A particle in a wavy disc with the harmonics 4 and 5

A hard wall follows (0.6ρ cos t, ρ sin t), with ρ = 1 − 0.1 cos 4t + 0.05 cos 5t. Bound the lowest eigenvalue λ of the continuum −∇² inside.

Bounds, including those on the sums u and v, are rounded outwards (lower ones down, upper ones up). Percentages come from the printed bounds.

The area is 0.60375π, so Faber–Krahn gives λ ≥ 9.578. In polar coordinates, these two sums solve −∇²ψ = k²ψ exactly, for k = 3.3 and 3.46:

u = J₀(3.3r) + 0.02 J₁(3.3r) cos θ − 0.95 J₂(3.3r) cos 2θ + 0.28 J₃(3.3r) cos 3θ − 1.1 J₄(3.3r) cos 4θ + 2.1 J₅(3.3r) cos 5θ
v = J₀(3.46r) + 0.1 J₁(3.46r) cos θ − 0.87 J₂(3.46r) cos 2θ + 0.18 J₃(3.46r) cos 3θ − J₄(3.46r) cos 4θ + 1.6 J₅(3.46r) cos 5θ

Along the part of the wall that symmetry doesn't repeat, with each term rounded to three decimals and left out if that gives zero:

t | r, θ | u on the wall | v on the wall
0° | 0.570, 0.0° | 0.293 + 0.012 − 0.309 + 0.031 − 0.030 + 0.011 = 0.008 | 0.240 + 0.058 − 0.302 + 0.022 − 0.032 + 0.011 = −0.003
15° | 0.611, 24.1° | 0.214 + 0.011 − 0.226 + 0.011 + 0.004 − 0.008 = 0.006 | 0.158 + 0.052 − 0.219 + 0.008 + 0.005 − 0.007 = −0.003
30° | 0.726, 43.9° | 0.005 + 0.008 − 0.016 − 0.037 + 0.070 − 0.026 = 0.004 | −0.054 + 0.036 − 0.015 − 0.026 + 0.075 − 0.025 = −0.009
45° | 0.878, 59.0° | −0.223 + 0.004 + 0.216 − 0.081 + 0.073 + 0.033 = 0.022 | −0.273 + 0.017 + 0.199 − 0.057 + 0.076 + 0.031 = −0.007
60° | 0.985, 70.9° | −0.333 + 0.002 + 0.359 − 0.083 − 0.043 + 0.125 = 0.027 | −0.366 + 0.006 + 0.320 − 0.057 − 0.045 + 0.116 = −0.026
75° | 0.977, 80.9° | −0.326 + 0.001 + 0.435 − 0.045 − 0.144 + 0.087 = 0.008 | −0.360 + 0.003 + 0.390 − 0.031 − 0.150 + 0.080 = −0.068
90° | 0.900, 90.0° | −0.250 + 0.461 − 0.141 = 0.070 | −0.296 + 0.423 − 0.148 = −0.021
105° | 0.882, 99.1° | −0.228 − 0.001 + 0.436 + 0.038 − 0.106 − 0.057 = 0.082 | −0.277 − 0.005 + 0.402 + 0.026 − 0.112 − 0.053 = −0.019
120° | 0.939, 109.1° | −0.292 − 0.002 + 0.363 + 0.077 − 0.038 − 0.103 = 0.005 | −0.333 − 0.008 + 0.329 + 0.053 − 0.039 − 0.095 = −0.093
135° | 0.936, 121.0° | −0.289 − 0.003 + 0.217 + 0.091 + 0.088 − 0.043 = 0.061 | −0.330 − 0.013 + 0.197 + 0.063 + 0.092 − 0.040 = −0.031
150° | 0.788, 136.1° | −0.098 − 0.007 − 0.017 + 0.044 + 0.092 + 0.038 = 0.052 | −0.155 − 0.031 − 0.016 + 0.031 + 0.098 + 0.035 = −0.038
165° | 0.595, 155.9° | 0.245 − 0.011 − 0.218 − 0.011 + 0.004 + 0.007 = 0.016 | 0.191 − 0.052 − 0.212 − 0.008 + 0.004 + 0.006 = −0.071
180° | 0.510, 180.0° | 0.408 − 0.012 − 0.264 − 0.023 − 0.020 − 0.007 = 0.082 | 0.361 − 0.058 − 0.259 − 0.017 − 0.022 − 0.006 = −0.001

A fine grid with a bound on the second derivative proves u ≥ 0.0022 and v ≤ −0.0010 on the whole wall. As v(0) = 1, a nodal domain of v lies inside, so λ ≤ 3.46² = 11.9716. If u were negative somewhere inside, that nodal domain would have the level 3.3², and so by Faber–Krahn an area of at least 0.5310π. For r ≤ 0.3, |Jₘ(x)| ≤ (x/2)ᵐ/m! gives u ≥ J₀(0.99) − 0.136 > 0. The remaining area 0.51375π is too small. So u is positive, and by Barta λ ≥ 3.3² = 10.89. Linear programs for the coefficients, which must leave a margin for the gaps in the grid, give:

highest order | lower | upper | gap/upper | time
0 | 5.8 | 22.3 | 74% | 0.1 s
1 | 6.0 | 19.8 | 70% | 0.3 s
2 | 9.5 | 13.4 | 29% | 0.4 s
4 | 10.2 | 12.4 | 18% | 0.5 s
7 | 10.98 | 11.90 | 7.7% | 0.8 s
11 | 11.25 | 11.65 | 3.4% | 1.1 s
17 | 11.36 | 11.55 | 1.6% | 1.7 s

The best lower bound, 11.36, beats Faber–Krahn by 19%.